A Delsarte–Yudin test of 3 mutually unbiased bases in dimension 5 as a ground state of 1/r⁴ on ℂP⁴

N = 15 pure states of a system with 5 levels act as classical particles. Unit vectors x and y have the distance r = √(1 − |⟨x,y⟩|²). The energy E sums 1/r⁴ over all 105 pairs, and E₀ is its minimum. The candidate is 3 of the 6 mutually unbiased bases that are known to exist here.

Bounds are rounded outwards (lower ones down, upper ones up). Unlike other decimals, differences from a bound (also as percentages) use its printed value.

A vector is orthogonal to the 4 others of its basis, and has squared overlap 1/5 with the 10 in other bases.

With t = |⟨x,y⟩|², a pair has f(t) = 1/(1 − t)². The zonal polynomials of ℂP⁴ are P₁ = (5t − 1)/4, P₂ = (21t² − 12t + 1)/10, P₃ = (84t³ − 84t² + 21t − 1)/20, … Decimals are calculated from unrounded values, and then rounded.
t | partners n | f | P₁ | P₂ | P₃
0 | 4 | 1 | −1/4 | 1/10 | −1/20
1/5 | 10 | 25/16 | 0 | −7/125 | 16/625
So E/N = ½ Σ n f = 157/16. The candidate's structure factors S_k = 1 + Σ n P_k are S₁ = 0, S₂ = 21/25, S₃ = 132/125, so it's a 1-design. Any configuration's S_k are sums of squares, and for h = Σ c_k P_k,
2E/N = 15c₀ − h(1) + Σ n (f − h) + Σ_(k≥1) c_k S_k.
A bound needs h ≤ f and c₁, c₂, … ≥ 0.

Interpolating f at its own 0, 1/5, 1/5 gives Newton coefficients 1, 45/16, 175/32, and h = 41/24 + (31/8) P₁ + (125/48) P₂. It proves E₀/N ≥ 8.718, and misses the candidate by (c₂S₂)/2 ≈ 1.09.

With S₁ = 0 the 14 partners have the mean t = 1/7, so Jensen's inequality suggests a tangent there. At t = 1/7, f = 49/36 and f′ = 343/108, so the tangent is h = 833/540 + (343/135) P₁. The slack f − h = (49/108)(t − 1/7)²(10 − 7t)/(1 − t)² is nonnegative on [0, 1). Hence E₀/N ≥ (15c₀ − h(1))/2 = (15 × 833/540 − 49/12)/2, and
9.527 ≤ E₀/N ≤ 9.813.

These bounds differ by 0.286, which is 6.8% of the 4.19 saved over random positions. Of the slack, 65.0% comes from t = 0 and 35.0% from t = 1/5. The candidate is not a ground state: numerical descent reaches a verified E/N ≤ 9.530, which is below the candidate's E/N by 0.283, or 99% of the gap. So 9.527 ≤ E₀/N ≤ 9.530.